Weighted clusters for a compass–Heisenberg-type model on a six-coordinated tetragonal net, K = (1, 1), J = −0.2

Spins 1/2 with Pauli matrices σ = (X, Y, Z) sit on an infinite six-coordinated tetragonal net. Its 3D cell has four sites (A1 to A4), and A4(−1,0,−1) is A4 shifted by (−1,0,−1) cells. Each cell's twelve bonds form two symmetry classes:
class 1, K₁ = 1: x-bonds A1–A4(−1,0,−1), A1–A4(0,1,−1), A2–A3, A2–A3(−1,1,0) (making chains)
class 2, K₂ = 1: y-bonds A1–A2, A1–A2(1,0,0), A1–A2(0,−1,0), A1–A2(1,−1,0); z-bonds A3–A4, A3–A4(−1,0,0), A3–A4(0,1,0), A3–A4(−1,1,0) (making sheets)
H = Σ K σᵞᵢσᵞⱼ + J Σ σᵢ·σⱼ counts each bond once, with J = −0.2. Here γ is the bond's own axis. Bound the ground-state energy per site, e.

Bounds are rounded outwards (lower ones down, upper ones up). Unless stated otherwise, gaps and percentages come from the printed numbers.

Let k₁, k₂ be the means of ⟨σᵞσᵞ⟩ over each class and c₁, c₂ those of ⟨σ·σ⟩ over each class. Then e = k₁ + 2k₂ − 0.2 c₁ − 0.4 c₂. A symmetry that permutes the bonds' axes permutes X, Y and Z with them, by a rotation that includes time reversal if the permutation is odd. One bond is diagonal in Bell states, with levels −0.4, −1.2, 0.8, 0.8. Term by term, e ≥ −3 × 1.2 = −3.6000.

Any state bounds e from above. These repeat a unit along the given cell vectors, perhaps with commuting or disjoint gates on top, so that interval arithmetic can evaluate them on the infinite lattice.
optimized unit | repeated by | e ≤
eight unentangled spins | (1,0,0) (0,1,0) (0,0,2) | −1.6262
four spins with 12 commuting gates exp(−iθSᶻSᶻ), one a bond, in local axes | (1,0,0) (0,1,0) (0,0,1) | −1.7037
one 16-site cluster | (2,2,0) (1,−1,0) (0,1,1) | −1.6601
one 16-site cluster joined by four 4-site gates | (2,2,0) (1,−1,0) (0,1,1) | −1.6796

For Anderson's cluster bound, spread one cell's total couplings, 4 for k₁, 8 for k₂, −0.8 for c₁ and −1.6 for c₂, over the matching terms in a cluster, to make an operator W. Averaged over its symmetry copies, ⟨W⟩ = 4e in the ground state, so e ≥ λ/4 for its lowest eigenvalue λ. The weights can be tuned, and other terms added with weights that cancel over equivalent places, since neither changes that average. These are six of 50 clusters tried with tuned weights, each the best trade-off of bound and simplicity in its size range, except V, picked as a weaker contrast:
I, A1 with four of its six neighbours: A1, A2, A2(1,−1,0), A4(−1,0,−1), A4(0,1,−1)
II, a class-1 bond with five of its ten neighbours: A1, A4(−1,0,−1), A2(0,−1,0), A1(−1,−1,0), A3(0,0,−1), A4(0,1,−1), A3(−1,−1,−1)
III, A1 with its six neighbours and two further sites: A1, A2, A2(1,−1,0), A3, A4(−1,0,−1), A4(0,1,−1), A3(0,0,−1), A2(1,0,0), A2(0,−1,0)
IV, A1 with its six neighbours and four further sites: A1, A2, A2(1,−1,0), A3, A4(−1,0,−1), A4(0,1,−1), A3(0,0,−1), A2(1,0,0), A2(0,−1,0), A1(1,1,0), A1(−1,−1,0)
V, a square with six of its 16 neighbours and one further site: A1, A2, A3, A2(1,−1,0), A4(−1,0,−1), A4(0,1,−1), A3(0,0,−1), A4, A4(−1,1,0), A3(1,−1,0), A3(−1,1,0)
VI, A1 with its six neighbours and six further sites: A1, A2, A2(1,−1,0), A3, A4(−1,0,−1), A4(0,1,−1), A3(0,0,−1), A2(1,0,0), A2(0,−1,0), A1(1,1,0), A1(−1,−1,0), A3(1,1,−1), A3(−1,−1,−1)

The table has certified lower bounds on e, with the number of free weights in brackets. The gap is from a row's best bound to the best trial state's energy, relative to that energy's magnitude, 1.7037.
cluster | sites | bonds by class | equal weights | tuned weights | added pair terms | added four-site terms | gap | seconds
I | 5 | 2+2 | −2.1132 | none free | −1.9912 (4) | none free | 17% | 0.1
II | 7 | 3+5 | −2.0958 | −2.0064 (12) | −1.9777 (45) | not run | 16% | 1
III | 9 | 4+6 | −2.0751 | −1.8717 (6) | −1.8131 (25) | not run | 6.4% | 2
IV | 11 | 6+8 | −2.0650 | −1.8572 (10) | −1.7773 (40) | not run | 4.3% | 17
V | 11 | 6+8 | −2.0682 | −1.9640 (10) | −1.9108 (39) | not run | 12% | 10
VI | 13 | 6+10 | −2.0229 | −1.8444 (12) | −1.7733 (61)* | not run | 4.1% | 56
A * marks a search that stopped early. On VI, tuned weights close 56% of the gap from −2.0229 and added pair terms 22%. The 9 sites of III beat the 11 of V by 0.0977.

Number the sites of VI from 1 to 13. Each row's terms share its weight evenly.
for | terms | equal weight | mean in a ground state of that W | tuned weight
k₁ | 1–5, 1–6 | 4/3 | −0.220 | 2.99
k₁ | 2–4, 3–4 | 4/3 | −0.663 | 0.44
k₁ | 5–11, 6–10 | 4/3 | −0.308 | 0.57
k₂ | 1–2, 1–3 | 1.6 | −0.686 | 3.26
k₂ | 1–8, 1–9 | 1.6 | −0.715 | 2.23
k₂ | 5–7, 6–7 | 1.6 | −0.785 | 1.36
k₂ | 5–13, 6–12 | 1.6 | −0.860 | 0.95
k₂ | 8–10, 9–11 | 1.6 | −0.917 | 0.2
c₁ | 1–5, 1–6 | −4/15 | 0.187 | −0.77
c₁ | 2–4, 3–4 | −4/15 | 0.600 | 0
c₁ | 5–11, 6–10 | −4/15 | 0.202 | −0.03
c₂ | 1–2, 1–3 | −0.32 | −0.063 | −0.58
c₂ | 1–8, 1–9 | −0.32 | −0.350 | −0.71
c₂ | 5–7, 6–7 | −0.32 | −0.228 | −0.14
c₂ | 5–13, 6–12 | −0.32 | 0.019 | −0.12
c₂ | 8–10, 9–11 | −0.32 | 0.309 | −0.05
Equal weights let k₂ be −0.917 on 8–10 but −0.686 on the equivalent 1–2. Tuning gives these two terms the weights 0.10 and 1.6, and both means become −0.819 in a mixture of the tuned W's lowest states. With these rounded weights, interval Cholesky factorization proves W ≥ −7.3780, so e ≥ −1.8445. The table's −1.8444 comes from a separate certificate, with the weights tuned to seven decimals.

That optimum still tells apart operators that the lattice makes equivalent. Added terms equalize the sets (a), (b) and (c) in turn, each the best of up to four tried, using nine of the 49 further free weights.
set | added terms | mean just before its turn | weight
(a) | Y₁Y₁₀, Y₁Y₁₁ | 0.693 | −1.03
(a) | Y₂Y₃ | 0.870 | 1.56
(a) | Z₅Z₆ | 0.669 | −0.53
(b) | Y₁Y₅, Y₁Y₆ | 0.313 | 0.8
(b) | Z₁Z₅, Z₁Z₆ | 0.225 | −0.84
(b) | Y₂Y₄, Y₃Y₄ | 0.423 | 0.04
(b) | Z₂Z₄, Z₃Z₄ | 0.114 | −0.1
(b) | Y₆Y₁₀, Y₅Y₁₁ | 0.302 | 0
(b) | Z₆Z₁₀, Z₅Z₁₁ | 0.235 | 0.1
(c) | Z₁Z₁₀, Z₁Z₁₁ | 0.066 | 0.1
(c) | Z₂Z₃ | 0.111 | 0.18
(c) | Y₅Y₆ | −0.144 | −0.28
The 16 earlier weights are now 3.56, 0.15, 0.29, 5.44, 2.69, 0.13, 0.2, −0.46, −0.61, −0.02, −0.17, −0.43, −0.89, −0.04, −0.06, −0.18. With this rounding, W ≥ −7.1273, so e ≥ −1.7819, a gain of 0.0626. With unrounded weights, the three steps bring 71%, 12% and 17% of the gain. The table's −1.7733 comes from a separate certificate, with all 61 free weights tuned to seven decimals.

The best lower bound is the table's entry for VI with added pair terms, whose certificate isn't printed. So −1.7733 ≤ e ≤ −1.7037, which is 0.0775 to 0.1471 below the unentangled state's −1.6262. Diagonalizing 16 sites with periods (2,0,0) (0,2,0) (0,0,1) gives an uncertified −1.7184.
uncertified mean | optimum of cluster VI | best trial state | difference × coefficient in e
k₁ | −0.2544 | −0.1262 | 0.1282
k₂ | −0.8167 | −0.9393 | −0.2452
c₁ | 0.2513 | 0.0994 | 0.0304
c₂ | −0.4202 | −0.8021 | 0.1528
The last column adds up to 0.0662, which differs from cluster VI's gap of 0.0696 as its optimum's means are only approximate.

Retuning cluster IV, without added terms, at other values of J gives these bounds, beside its uncertified means:
J | e ≥ | k₁ | k₂ | c₁ | c₂
−0.8 | −2.5852 | −0.30 | −0.25 | 0.61 | 0.81
−0.6 | −2.1704 | −0.47 | −0.29 | 0.37 | 0.75
−0.4 | −1.9036 | −0.42 | −0.59 | 0.45 | 0.15
0 | −2.0962 | −0.21 | −0.94 | −0.21 | −0.94
0.2 | −2.6484 | −0.27 | −0.87 | −0.77 | −1.21
0.6 | −4.0645 | −0.36 | −0.73 | −1.13 | −1.31
Used as a trial state at another J, the original ground state has energy e + (c₁ + 2c₂)(J + 0.2), which can't be below that row's bound. Since e ≤ −1.7037, J = 0 gives c₁ + 2c₂ ≥ (−2.0962 + 1.7037)/0.2 ≥ −1.963 and J = −0.4 gives c₁ + 2c₂ ≤ (−1.9036 + 1.7037)/(−0.2) ≤ 1.000.